⁵⁶Mn in the f7/2–p3/2 shell model with a Gaussian force, spin 2

⁵⁶Mn is modelled as five protons and eleven neutrons outside an inert ⁴⁰Ca core, in the finite basis of the orbits 0f7/2 and 1p3/2 at ε = 0 and 2.1 MeV. They interact only through the force v exp(−r₁₂²/(0.8 b)²), for oscillator orbitals of length b, with v = −48, −32, 16 and 80 MeV in triplet-even, singlet-even, triplet-odd and singlet-odd states. Bound E, the lowest of the 103 levels with spin I = 2.

Bounds are rounded outwards (lower ones down, upper ones up). Gaps come from the printed numbers.

Diagonal elements of the interaction V, in MeV:
f7/2–f7/2, J = 0…7: −1.26, 0.46, −0.26, −0.19, −0.09, −0.57, −0.02, −1.86
f7/2–p3/2, J = 2…5: 0.34, −0.62, 0.02, −1.77 (T = 0) and −0.62, 0.10, −0.17, 0.27 (T = 1)
p3/2–p3/2, J = 0…3: −1.16, −0.35, −0.17, −1.66
Between J = 0 pairs in f7/2, p3/2, V ≈ [−1.26, −0.52; −0.52, −1.16].

Average over all determinants of protons (f7/2)⁵, neutrons (f7/2)⁸ (p3/2)³. Pair counts times means of the unrounded V, isospin 0 then 1, are 22.5·(−0.94669) + 55.5·(−0.13077) for f7/2–f7/2, 7.5·(−0.68454) + 31.5·(−0.02996) for f7/2–p3/2 and 3·(−0.33614) for p3/2–p3/2. With Σε = 6.3, this centroid, taken without regard to spin, is −29.34.

H is the sum over 120 pairs of V + (ε₁ + ε₂)/15, whose lowest eigenvalues, with their (J, T), are at least −1.937 (5, 0), −1.858 (7, 0), −1.639 (3, 0) and −1.618 (0, 1). So E ≥ 120·(−1.937) ≥ −232.44. By Yang's bound one pair state holds at most 16·10/(2·24) = 10/3 pairs, so filling the multiplets gives E ≥ (110/3)·(−1.937) + 50·(−1.858) + (70/3)·(−1.639) + 10·(−1.618) ≥ −218.35.

Minimizing ⟨H⟩ over two-body density matrices that obey necessary conditions gives a lower bound. Coupled to good angular momentum, the matrix has 30 entries, with ⟨I²⟩ = 6 (which fixes the spin only on average) and ⟨T²⟩ ≥ 12. D, Q and G require ⟨O†O⟩ ≥ 0 for O = aa, a†a† and a†a, and T1 and T2 require ⟨O†O + OO†⟩ ≥ 0 for a†a†a† and a†a†a, in blocks labelled by the rank and isospin of O. Where a row's optimum clearly violates a block not yet imposed, one is named. The last row gives up isospin averaging, to fix exactly Z = 5 valence protons.
conditions | blocks, largest size | E ≥ | gap | violated eigenvalue | time
D | 12, 3 | −165.29 | 16684% | G(1, 0): −16 | 30 ms
DQ | 24, 3 | −56.95 | 3309% | G(1, 0): −3.0 | 40 ms
DG | 28, 4 | −40.44 | 1270% | Q(3, 0): −0.21 | 50 ms
DQG | 40, 4 | −34.71 | 563% | T2(3/2, 1/2): −0.19 | 50 ms
+T1 | 58, 12 | −34.47 | 533% | T2(3/2, 1/2): −0.12 | 0.1 s
+T2 | 79, 34 | −33.53 | 417% | – | 0.4 s
+sharp Z | 86, 68 | −31.31 | 143% | – | 3 s
From above, diagonalization (813 states, 0.6 s) gives −30.15. So −31.31 ≤ E ≤ −30.15 MeV, with the lower bound from the +sharp Z row, whose own certificate isn't printed. Gaps to that upper bound are shares of 0.81 MeV, the trial state's gain below the centroid.

In the trial state, the DQG certificate's squares make up its gap of 4.56 MeV (Q 62%, G 37%, D 1%). Of its 16 G blocks, these matter most. Listed, from unrounded values, are the lowest eigenvalue at the DQ optimum, the MeV lost if the block is dropped, its squares' value in the trial state, and the main transitions in its leading square.
block | eigenvalue | loss | value | transitions
(3, 0) | −3.00 | 2.6 | 0.90 | 74% p3/2→p3/2, 24% f7/2→f7/2
(5, 0) | −0.96 | 2.0 | 0.50 | 66% p3/2→f7/2, 25% f7/2→f7/2, 9% f7/2→p3/2
(2, 0) | −0.96 | 0.24 | 0.09 | 89% p3/2→p3/2, 7% f7/2→f7/2
(4, 0) | −0.96 | 0.21 | 0.03 | 96% p3/2→f7/2
(7, 0) | −0.26 | 0.10 | 0.12 | 100% f7/2→f7/2
(1, 0) | −3.00 | 0.012 | 0.02 | 96% f7/2→f7/2

The orbits' occupations (uncertified), and the number of pairs in the fullest J = 0 isotriplet:
optimum | f7/2 | p3/2 | pairs
DQ | 12.00 | 4.00 | 18.41
DQG | 12.14 | 3.86 | 3.19
+T1 | 12.39 | 3.61 | 3.28
+T2 | 13.17 | 2.83 | 2.93
diagonalization | 12.88 | 3.12 | 2.40

The lowest level of each of these spins, with the same H, has these two lower bounds and upper bound:
I | DQG | +T2, proton number fixed exactly | E ≤
0 | −34.77 | −31.06 | −28.82
1 | −34.76 | −31.24 | −29.96
2 | −34.71 | −31.31 | −30.15
3 | −34.62 | −31.29 | −30.42
4 | −34.51 | −31.22 | −30.38
5 | −34.37 | −31.11 | −30.72
6 | −34.21 | −30.94 | −29.91
These figures can't order I = 0, 1, 2, 3, 4 or 6 against I = 5.